The lowest energy per electron in the attractive Hubbard model on the square lattice with flux π

Spin-½ electrons move on an infinite two-dimensional lattice with sites A and B in each cell. Each cell's bonds, with the far end's cell offset in brackets, are of two types:
  α: A–B, B–A(1,0), with t = 1
  β: A–A(0,1), with t = 1; B–B(0,1), with t = −1
Each site has four bonds.

  H = −Σ_bonds t T_ij + Σ_sites U d_i,

with T_ij = Σ_σ (c†_iσ c_jσ + h.c.), n_i = n_i↑ + n_i↓ and d_i = n_i↑ n_i↓. Here U = −2. What is the least x = x_c for which H + xN ≥ 0 at every electron number N? Then −x_c is the infimum of the energy per electron.

Bounds are rounded outwards (lower ones down, upper ones up), and Lanczos's values of Δ up. Percentages come from the printed bounds.

A lower bound on x_c. A pair of energy Δ shows that x_c ≥ −Δ/2. At wave vector k the one-electron levels solve ε² − 4 − 2 cos k₁ − 2 cos 2k₂ = 0. Apply c†_A↑ c†_A↓ + c†_B↑ c†_B↓, summed over the cells R with phase exp(ik·R) at k = (0, 0), to the empty lattice. Lanczos's recursion from this state has the diagonal elements −2, 0, 0, 0, 0 and squared couplings 16, 4, 12, 20/3. Two vectors give Δ = −1 − √(1 + 16) ≤ −5.1231, and further ones −5.4185, −5.6005 and −5.6778.
A larger basis has every configuration, up to translation, that H reaches in a few steps from a pair within one site. With 122 of them, the lowest Δ is about −5.725 at k = (0, 0), −5.491 at (0, π), −5.562 at (π/2, 0), −4.918 at (2π/3, 2π/3), −5.263 at (π, 0), −4.584 at (π, π/2) and −4.822 at (π, π). At k = (0, 0) the proved bounds are:
steps | configurations | x_c is at least
1 | 10 | 2.5615
2 | 26 | 2.7092
3 | 50 | 2.8002
4 | 82 | 2.8399
6 | 170 | 2.8739
9 | 362 | 2.8870
12 | 626 | 2.8898
One electron at k = (0, 0) has energy at most −2.8284, so x_c ≥ 2.8284, which is no better.

An upper bound. Spread the terms of one cell of H + xN over equivalent places in a cluster operator h, or in several (I, II, …). The whole is then a positive sum of symmetric copies of these, so if the empty state is lowest in each, it is an exact ground state. The table has the least x for which this was proved, with each type of term's total shared equally and with the shares optimized. In equal sharing, each of several clusters counts once for every symmetric copy that it has per cell. All sites are equivalent. Symmetries may change signs of c, so within a type a hopping on a bond of opposite t counts with a minus sign. Sites are named by position, so B10 is site B of cell (1,0).
row | sites | bonds | equal weights | optimized | excess over 2.8898 | seconds
(a) | A00 B00; A00 A01 | 1α; 1β | 4.532 | 4.532 | 57% | <0.1
(b) | A00 B00 A01 | 1α 1β | 4.658 | 4.373 | 51% | <0.1
(c) | A00 B00 A01 B01 | 2α 2β | 3.373 | 3.373 | 17% | <0.1
(d) | A00 B00 B01 A10 | 2α 1β | 5.311 | 4.290 | 48% | <0.1
(e) | A00 B00 A01 B01 A02 | 2α 3β | 3.850 | 3.337 | 15% | 0.1
(f) | B00 A01 B01 B02 A11 | 2α 2β | 5.348 | 4.237 | 47% | <0.1
(g) | A00 B00 A01 B01 A02 B02 | 3α 4β | 3.386 | 3.263 | 13% | 0.2
(h) | A00 B00 A01 B01 B02 A11 | 3α 3β | 4.359 | 3.318 | 15% | 0.3
(i) | A00 B00 A01 B01 A02 B02 A11 | 4α 4β | 3.871 | 3.237 | 12% | 0.7
(j) | B00 A01 B01 A02 B02 B03 A11 A12 | 4α 5β | 4.106 | 3.226 | 12% | 3

Row (a), with sites numbered from 1 as listed, has bonds α 12 in I and β 12 in II. At x = 4.54, take
  h on I = −2 T_12 − 2(d_1 + d_2)/2 + 4.54(n_1 + n_2)/2.
  h on II = −2 T_12 − 2(d_1 + d_2)/2 + 4.54(n_1 + n_2)/2.
With 1, 2, … electrons the lowest levels are all positive: about 0.27, 0.009, 3.81, 7.08 on I; 0.27, 0.009, 3.81, 7.08 on II. So x_c ≤ 4.54. The table's 4.532 has a separate certificate, not shown, with less rounded coefficients.

Row (b) has bonds α 12, β 13. At x = 4.38, take
  h = −2 T_12 − 2 T_13 − 2.744 d_1 − 0.628 d_2 − 0.628 d_3 + 4.75 n_1 + 2.005 n_2 + 2.005 n_3.
The levels are all positive: about 0.23, 0.01, 1.81, 3.29, 8.98, 13.52. So x_c ≤ 4.38. The table's 4.373 has a separate certificate.

Row (e) has bonds α 12 34, β 13 24 35. At x = 3.34, take
  h = −0.906 T_12 − 1.094 T_34 − 1.015 T_13 + 0.846 T_24 − 0.139 T_35 − 1.178 d_1 + 0.168 d_2 − 1.877 d_3 − 1.182 d_4 + 0.069 d_5 + 1.726 n_1 + 1.022 n_2 + 2.172 n_3 + 1.737 n_4 + 0.023 n_5.
The levels are all positive: about 0.001, 0.003, 0.03, 0.02, 0.08, 0.19, 2.53, 4.73, 7.21, 9.36. So x_c ≤ 3.34. The table's 3.337 has a separate certificate.

Row (g) has bonds α 12 34 56, β 13 24 35 46. At x = 3.27, take
  h = −0.994(T_12 + T_56)/2 − 1.006 T_34 − (T_13 + T_35)/2 + (T_24 + T_46)/2 − 0.956(d_1 + d_5)/2 − 0.957(d_2 + d_6)/2 − 1.044 d_3 − 1.043 d_4 + 1.588(n_1 + n_5)/2 + 1.588(n_2 + n_6)/2 + 1.682 n_3 + 1.682 n_4.
The levels are all positive: about 0.10, 0.005, 0.13, 0.03, 0.22, 0.25, 1.29, 2.20, 3.57, 4.82, 7.19, 9.08. So x_c ≤ 3.27. The table's 3.263 has a separate certificate.

Row (j) is best, and equal weights reach only 3.373. Result: 2.8898 ≤ x_c ≤ 3.226. So no larger complex can lie more than 0.3362 per electron below the best of the trial states. The upper bound comes from row (j), by a separate certificate that is not shown.